Frustrating spins 1/2 on a 6-site fragment of the face-centred cubic lattice

All 6 sites have spin s = 1/2. H = Σ J Sᵢ·Sⱼ over 8 bonds:
J = 1 on 1–3, 1–4, 2–3, 2–4, 3–5, 4–6
J = x on 3–4, 5–6
As x rises from 0, bound the first point x* at which the ground state's total spin changes.

Bounds are rounded outwards (lower ones down, upper ones up), and the intercepts and slopes of the states' lines are rounded up. Percentages come from the printed bounds.

Write H = A + xB. For x ≤ 0, Lieb–Mattis applies to the sublattices {1,2,5,6} and {3,4}, of spins 4×1/2 = 2 and 2×1/2 = 1, so S = 1. Let E be the lowest energy with S = 1, and F that of the other 3 sectors. Certified diagonalization (<0.1 s) gives, at x = 0:
S | multiplets | energy ≥ | slope ⟨B⟩ ≤
0 | 5 | −2.119 | −0.499
1 | 9 | −2.452 | 0.392
2 | 5 | −0.867 | 0.501
3 | 1 | 1.499 | 0.501

Split B into solvable pieces:
  S₃·S₄ ≥ −(1/2)×(1/2 + 1) = −0.75
  S₅·S₆ ≥ −(1/2)×(1/2 + 1) = −0.75
So B ≥ −0.75 − 0.75 = −1.5. By Weyl, F ≥ −2.119 − 1.5x while E's state at x = 0 gives E ≤ −2.451 + 0.392x, so x* ≥ 0.332/1.892 ≥ 0.175.

E and F are concave, so they lie above their chords and below their states' lines ⟨A⟩ + x⟨B⟩. The spin holds while one of E's lines is under F's chords, and has changed once one of F's lines is under E's chords. A coarse scan first finds the spin changed at x = 0.5, so start there.
x = 0.5: E ≥ −2.289 with line −2.4 + 0.224x, and F ≥ −2.369 (S = 0) with line −2.118 − 0.499x.
  −2.4 + 0.224x minus F's chord is −0.281 at 0 and 0.081 at 0.5, so x* ≥ 0.5×0.281/0.362 ≥ 0.388.
  S = 0's line from x = 0, −2.118 − 0.499x, minus E's chord is 0.334 at 0 and −0.0785 at 0.5, so x* ≤ 0.5×0.334/0.4125 ≤ 0.405.
x = 0.4: E ≥ −2.314 with line −2.4244 + 0.2763x, and F ≥ −2.3181 (S = 0) with line −2.118 − 0.4999x.
  −2.4244 + 0.2763x minus F's chord is −0.3054 at 0 and 0.00422 at 0.4, so x* ≥ 0.4×0.3054/0.30962 ≥ 0.3945.
  −2.118 − 0.4999x minus E's chord is 0.334 at 0 and −0.00396 at 0.4, so x* ≤ 0.4×0.334/0.33796 ≤ 0.3954.

So 0.3945 ≤ x* ≤ 0.3954. The width is 0.23% of the lower end, and Weyl's bound reached 44% of that end. To first order in x, S = 0 would cross at (−2.119 + 2.452)/(0.392 + 0.499) ≈ 0.374. Classical spins start to cant near 0.293. Further diagonalization finds a ground state with S = 0 at x = 0.397, 0.5, 1 and 1.5; S = 1 at x = 2, 3, 5 and 10.